Entropy of a sixteen-vertex model on the square lattice

Each edge of the infinite square lattice is empty (0) or carries a bond (1). A vertex has Boltzmann weight 1 with no bond, one bond, two bonds in line, two bonds at a right angle or three bonds; and is otherwise forbidden. Bound κ = lim Z^(1/N), where Z sums these weights on a rectangle of N vertices, with the outgoing edges free. The entropy per vertex is ln κ.

Bounds are rounded outwards (lower ones down, upper ones up), and the gaps between them come from the printed numbers.

Let λₙ and μₙ be the growth factors of Z per row on an open strip and on a cylinder, with rows of n vertices. Building Z column by column instead uses a matrix S that is symmetric, because the weights are mirror symmetric. Rayleigh's principle for S, with half of a strip as trial vector, gives κ^(n−m) ≥ λₙ/λₘ for even m < n, and tr Sⁿ gives κⁿ ≤ μₙ for even n (Calkin–Wilf).

Each growth factor is the top eigenvalue of a transfer matrix T, in which a row stands for the n edges that lead to the next. Rows equivalent under spatial symmetry form one class. Entry (i, j) sums the weights of all rows of class j that can follow one of class i. Rows that are forbidden, or that nothing can follow, are left out.

With no vertices a row is one free edge, so λ₀ = 2.
Strip of 1, on 0, 1: T = [4 4; 4 3], so λ₁ = (7 + √65)/2 ≈ 7.5311.
Strip of 2, on 00, 01, 11: T = [8 16 8; 8 14 6; 8 12 5] has the characteristic factor x³ − 27x² − 42x + 16, so λ₂ ≈ 28.456.
Cylinder of 2, joined both ways round, on 00, 01, 11: T = [4 8 4; 4 7 3; 4 6 3] has the characteristic factor x³ − 14x² − 5x + 4, so μ₂ ≈ 14.329.
Strip of 3, on 000, 001, 010, 011, 101, 111: T = [16 32 16 32 16 16; 16 28 16 28 12 12; 16 32 12 24 16 12; 16 28 12 22 12 10; 16 24 16 24 9 9; 16 24 12 20 9 8] maps (58, 51, 51, 46, 45, 41) to (6224, 5492, 5488, 4930, 4846, 4417), so 4930/46 ≤ λ₃ ≤ 4417/41. Numerically, λ₃ ≈ 107.50.
Cylinder of 3, on 000, 001, 011, 111: T = [8 24 24 8; 8 22 20 6; 8 20 17 5; 8 18 15 4] maps (53, 47, 42, 38) to (2864, 2526, 2268, 2052), so 2526/47 ≤ μ₃ ≤ 2864/53. Numerically, μ₃ ≈ 53.902.
Strip of 4, on 0000, 0001, 0010, 0011, 0101, 0110, 0111, 1001, 1011, 1111: T = [32 64 64 64 64 32 64 32 64 32; 32 56 64 56 56 32 56 24 48 24; 32 64 56 56 56 24 48 32 56 24; 32 56 56 52 48 24 44 24 44 20; 32 56 56 48 50 24 42 24 42 18; 32 64 48 48 48 20 40 32 48 20; 32 56 48 44 42 20 36 24 38 16; 32 48 64 48 48 32 48 18 36 18; 32 48 56 44 42 24 38 18 33 15; 32 48 48 40 36 20 32 18 30 13] maps (44, 39, 39, 35, 34, 35, 31, 34, 31, 28) to (17888, 15784, 15776, 14172, 13920, 14164, 12690, 13928, 12505, 11374), so 12505/31 ≤ λ₄ ≤ 13928/34. Numerically, λ₄ ≈ 406.12.
Cylinder of 4, on 0000, 0001, 0011, 0101, 0111, 1111: T = [16 64 64 32 64 16; 16 60 56 28 52 12; 16 56 50 24 44 10; 16 56 48 25 42 9; 16 52 44 21 37 8; 16 48 40 18 32 7] maps (59, 52, 47, 46, 42, 38) to (12048, 10624, 9538, 9368, 8540, 7758), so 9538/47 ≤ μ₄ ≤ 10624/52. Numerically, μ₄ ≈ 203.69.

Each eigenvalue lies between a Rayleigh quotient and the largest ratio (Tv)ᵢ/vᵢ of a positive vector (Collatz–Wielandt), and what follows uses those enclosures unrounded, or the exact values. The table takes the best m, and gives the least gap so far in ln κ over the entropy, Δ ≈ 1.33 per vertex.
n | m | κ ≥ | κ ≤ | gap/Δ | time
1 | 0 | 3.7655 | – | – | <0.01 s
2 | 0 | 3.7720 | 3.7855 | 0.27% | <0.01 s
3 | 2 | 3.7777 | – | 0.16% | <0.01 s
4 | 2 | 3.777778 | 3.777813 | 0.00070% | <0.01 s
5 | 4 | 3.777796 | – | 0.00034% | <0.01 s
6 | 4 | 3.777796854 | 3.777796954 | 2.0×10⁻⁶% | <0.01 s
7 | 6 | 3.777796910 | – | 8.8×10⁻⁷% | <0.01 s
8 | 6 | 3.77779691076 | 3.77779691108 | 6.4×10⁻⁹% | <0.01 s

Parity matters here: λ₂/λ₁ = 3.77848 exceeds κ and μ₃^(1/3) = 3.77748 is below κ.

Altogether 1.329141011880 ≤ ln κ ≤ 1.329141011965. With activities exp(∓0.00002/2) for state 1, μ₈ gives κ ≤ 3.77776331683 and κ ≤ 3.77783050577. By convexity, with κ ≥ 3.77779691076, its share ρ of the edges obeys 0.444625 ≤ ρ ≤ 0.444636.